Enclosing the natural occupation numbers of CaCl

CaCl has a bond of 2.45 Å, with z pointing from Ca to Cl. Ĥ is the Coulomb Hamiltonian of 9 electrons (28 more are frozen) in 8 orbitals: 9σ² 10σ² 4π⁴ 11σ¹ of Hartree–Fock (ROHF) in cc-pVTZ, and the 3 virtual combinations closest to the ANO-RCC-MB space. Its rounded integrals define a finite-basis problem, not the continuum one. Energies are in mEh, with totals counted from E(ROHF) = −1136.378 Eh. The spin-averaged Fock levels are 9σ −1001 (90% on Cl), 10σ −436 (96% on Cl), 4π −412 (98% on Cl), 11σ −101 (99% on Ca), 5π 60 (98% on Ca) and 12σ 146 (90% on Ca). Percentages are uncertified weights of orbitals on atoms and, below, of vectors in excitations i → a of the ROHF determinant (only the largest are listed).

ψ is the lowest of 616 ²A₁ states (in C₂v), and n₁ ≥ … ≥ n₈ are the eigenvalues of its spin-summed one-electron density matrix. Given sharp floors L under its energy and β under the next level, bound them from the energies E and occupations of trial states φ: configuration interaction truncated by excitation rank. Bounds are rounded outwards. Widths are taken from the printed bounds; other table entries, intermediate steps and diagnostics use unrounded values.

As an exception, sums of occupations come from their rounded bounds. The margin (±) from Weyl's inequality is rounded up.

The second ²A₁ level (93% 11σ → 12σ), rounded down, is β = 190. A verified Cholesky factorization of Ĥ − β plus a rank-one term proves that only ψ lies below it (this step needs the whole matrix, and is not timed below). A converged Temple bound gives L ≈ −2.533. By Eckart, the angle between φ and ψ has sin²θ ≤ (E − L)/(β − L). Half of any orbital's occupation is a probability, sin²α, and no measurement separates two states by more than their angle, so α moves by at most θ. By min–max this holds for each n_k.

CISD lies 0.068532 above L, so θ ≤ arcsin √(0.068532/192.533) ≈ 0.01887. Its n₆ = 0.00293 has α = 0.0383, so ψ's lies between 2 sin²(0.0383 − θ) and 2 sin²(0.0383 + θ), in [0.0007, 0.0066]. Its n₄ = 1.99826 has α = 1.5413, so ψ's lies between 2 sin²(1.5413 − θ) and 2 sin²(1.5413 + θ), in [1.9953, 1.9998]. Weyl's inequality with the trace distance gives only n₆ = 0.0029 ± 0.0378, which does not even prove it positive. The last column divides by the uncertified true n₆ = 0.00309.
φ | dimension | ms to find φ | E − L | θ ≤ | true θ (uncertified) | n₄ of φ | of ψ | n₆ of φ | of ψ | width/n₆
ROHF | 1 | <0.1 | 2.53 | 0.115 | 0.065 | 2 | [1.973, 2] | 0 | [0, 0.027] | 8.7
CIS | 12 | 0.2 | 2.46 | 0.114 | 0.062 | 1.9999 | [1.970, 2] | 0.0001 | [0, 0.030] | 9.7
CISD | 79 | 0.4 | 0.0685 | 0.0189 | 0.0072 | 1.9983 | [1.9953, 1.9998] | 0.0029 | [0.0007, 0.0066] | 1.9
CISDT | 258 | 3 | 0.000620 | 0.00180 | 0.00057 | 1.9981 | [1.99790, 1.99835] | 0.0031 | [0.00280, 0.00338] | 0.19

With CISDT's θ ≤ 0.00180:
occupation | φ's natural orbital | in φ | α | in ψ
n₁ | 78% 9σ | 1.9998 | 1.5621 | [1.99978, 1.99991]
n₂, n₃ | 100% 4π | 1.9982 | 1.5405 | [1.99793, 1.99838]
n₄ | 78% 10σ | 1.9981 | 1.5402 | [1.99790, 1.99835]
n₅ | 100% 11σ | 0.9986 | 0.7847 | [0.9950, 1.0023]
n₆ | 100% 12σ | 0.0031 | 0.0393 | [0.00280, 0.00338]
n₇, n₈ | 100% 5π | 0.0020 | 0.0315 | [0.00176, 0.00222]

The weak occupations, from n₆ on, add up to [0.0063, 0.0079], while 9 less the others gives [0.0026, 0.0115]. Between 0.02 and 1.98, a common rule for choosing active orbitals, lies n₅, and provably no others. Lowering L by 0.1 would widen n₆ to [0.0005, 0.0078], by 1 to [0, 0.025] and by 10 to [0, 0.136].

Varying Ca–Cl, with new orbitals, CISDT gives:
Ca–Cl | E − L | β − L | θ ≤ | n₄ of φ | of ψ | n₆ of φ | of ψ
2.10 Å | 0.000577 | 178 | 0.00180 | 1.9982 (4π) | [1.99796, 1.99840] | 0.0026 (12σ) | [0.00238, 0.00291]
2.45 Å | 0.000620 | 193 | 0.00180 | 1.9981 (10σ) | [1.99790, 1.99835] | 0.0031 (12σ) | [0.00280, 0.00338]
2.90 Å | 0.000684 | 176 | 0.00198 | 1.9956 (10σ) | [1.99521, 1.99596] | 0.0047 (12σ) | [0.00435, 0.00512]
3.30 Å | 0.000781 | 137 | 0.00239 | 1.9932 (10σ) | [1.9926, 1.9938] | 0.0064 (12σ) | [0.0058, 0.0070]
3.90 Å | 0.000555 | 91 | 0.00247 | 1.9921 (10σ) | [1.9914, 1.9928] | 0.0066 (12σ) | [0.0060, 0.0073]